Density-matrix conditions for a seven-site cluster with 15 bonds in the Hubbard model

The seven sites have one orbital each, and the 15 bonds are 1–2–…–7, 1–6, 1–7, 2–5, 2–6, 2–7, 3–5, 3–7, 4–6 and 4–7. The Hamiltonian is H = −t Σ hᵢⱼ + U Σ nᵢ↑nᵢ↓, where hᵢⱼ = Σσ (c†ᵢσ cⱼσ + h.c.) hops along a bond. Here t = 1 and U = 3, so energies are in units of t.

We bound E₀, the lowest energy of this finite lattice model with five electrons and any spin, by minimizing ⟨H⟩ under conditions that every two-electron density matrix obeys. The dual solutions are verified in interval arithmetic.

Bounds are rounded outwards (lower ones down, upper ones up). Gaps, gains and their percentages come from the printed numbers, and those marked ≤ are rounded up.

The one-electron levels are −4.372, −1, 0 (twice), 1.372 and 2 (twice), so five free electrons leave an open shell, with one in the two orbitals at 0. The best determinant found gives E₀ ≤ −8.400 and a Lanczos vector of spin 1/2 over 735 determinants gives E₀ ≤ −8.827, a correlation energy of 0.427.

Averaged over spin rotations and the six permutations of the sites that preserve H, the one- and two-electron density matrices have 144 distinct entries, which fix ⟨H⟩ and are tied by ⟨Σnᵢ⟩ = 5 and ⟨c†c(Σnᵢ − 5)⟩ = 0. Condition D asks for ⟨A†A⟩ ≥ 0 for every combination A of products cc, which gives blocks of 28 singlet and 21 triplet pairs. Alone, it lets all 10 electron pairs take the ground state of two electrons with the one-body terms divided by 4. That energy is at least −1.9754 for a singlet and −1.3431 for a triplet, so E₀ ≥ 10×(−1.9754) = −19.7540. This puts 4.75 electrons in one orbital.

Q does the same for c†c†, and G for c†c less a constant, with 49 charge and 49 spin operators. T1 and T2 ask for ⟨A†A + AA†⟩ ≥ 0 with A made of ccc or of c†cc, in which three-electron terms cancel; T2 has 343 spin-½ and 147 spin-3/2 operators. Symmetry splits the blocks further.

conditions | largest block | seconds | E₀ ≥ | gap/correlation energy
DQ | 18 | 0.08 | −9.660 | 195%
DG | 29 | 0.1 | −9.081 | 59%
DQG | 29 | 0.1 | −9.067 | 56%
DQG + T1 | 60 | 0.3 | −9.024 | 46%
DQG + T2 terms within a bond | 53 | 0.2 | −9.067 | 56%
DQG + T2 terms on any two sites | 77 | 0.3 | −9.067 | 56%
DQG + T1 + T2 | 185 | 2.4 | −8.937 | 26%
DQG at Sᶻ = ½, without the spin average | 57 | 0.7 | −8.957 | 30%

The optima found violate the missing conditions by these lowest eigenvalues, for A with a unit vector of coefficients over distinct products of spin orbitals.

optimum | Q (singlet, triplet) | G (charge, spin) | T1 (spin ½, 3/2) | T2 (spin ½, 3/2)
D | −1.4, −1.4 | −0.42, −7.1 | −1.4, −1.4 | −7.1, −7.1
DQ | imposed | −0.089, −0.17 | −0.057, −0.067 | −0.19, −0.19
DG | −0.040, ≥ 0 | imposed | −0.045, −0.015 | −0.055, −0.014
DQG | imposed | imposed | −0.015, −0.015 | −0.019, −0.015
DQG + T1 | imposed | imposed | imposed | −0.012, −0.011

A most violated T2 operator at the DQG optimum has 3%, 54% and 43% of its weight on one, two and three sites. Of the 0.130 that T1 and T2 gain together, T1 alone brings 33% and T2 within bonds 0%. Taking one block out of DQG lowers its unrounded bound by 0.338 for D's singlets, 0.264 for G's spin block, 0.054 for G's charge block, 0.038 for D's triplets and 0.014 for Q's singlets, and by under 0.001 for Q's triplets. Some of the uncertified optimal moments compare with the symmetry-averaged trial state's as follows.

moment | DQ | DQG | all five | trial state
⟨n₁⟩ | 0.767 | 0.760 | 0.763 | 0.759
⟨n₂⟩ | 0.657 | 0.650 | 0.648 | 0.646
⟨n₃⟩ | 0.754 | 0.763 | 0.765 | 0.768
⟨n₁↑n₁↓⟩ | 0.041 | 0.076 | 0.080 | 0.085
⟨n₂↑n₂↓⟩ | 0.013 | 0.037 | 0.046 | 0.054
⟨n₃↑n₃↓⟩ | 0.023 | 0.050 | 0.059 | 0.066
⟨h₁₂⟩ | 0.911 | 0.901 | 0.899 | 0.907
⟨h₂₃⟩ | 0.385 | 0.417 | 0.432 | 0.438
⟨h₂₆⟩ | 0.724 | 0.715 | 0.708 | 0.706
⟨h₃₄⟩ | 0.963 | 0.911 | 0.902 | 0.900
⟨S₁·S₂⟩ | −0.184 | −0.122 | −0.117 | −0.112
⟨S₂·S₃⟩ | −0.042 | −0.038 | −0.039 | −0.036
⟨S₂·S₆⟩ | −0.143 | −0.089 | −0.077 | −0.069
⟨S₃·S₄⟩ | −0.261 | −0.167 | −0.153 | −0.146
natural occupation 2 | 1.865 | 1.798 | 1.780 | 1.781
natural occupation 3 | 0.518 | 0.565 | 0.575 | 0.586
natural occupation 4 | 0.518 | 0.565 | 0.575 | 0.586

As the electron number N varies, the first three rungs give these lower bounds.

N | best determinant | trial spin | E₀ ≤ | DQ | DG | DQG | last gap/correlation energy
2 | −8.29470 | 0 | −8.38841 | −8.38842 | −8.38842 | −8.38842 | ≤0.02%
3 | −8.955 | 1/2 | −9.113 | −9.319 | −9.148 | −9.141 | 18%
4 | −8.946 | 0 | −9.395 | −9.838 | −9.450 | −9.438 | 9.6%
5 | −8.400 | 1/2 | −8.827 | −9.660 | −9.081 | −9.067 | 56%
6 | −7.495 | 1 | −7.986 | −9.062 | −8.408 | −8.385 | 81%
7 | −5.710 | 1/2 | −6.421 | −7.757 | −7.120 | −6.981 | 79%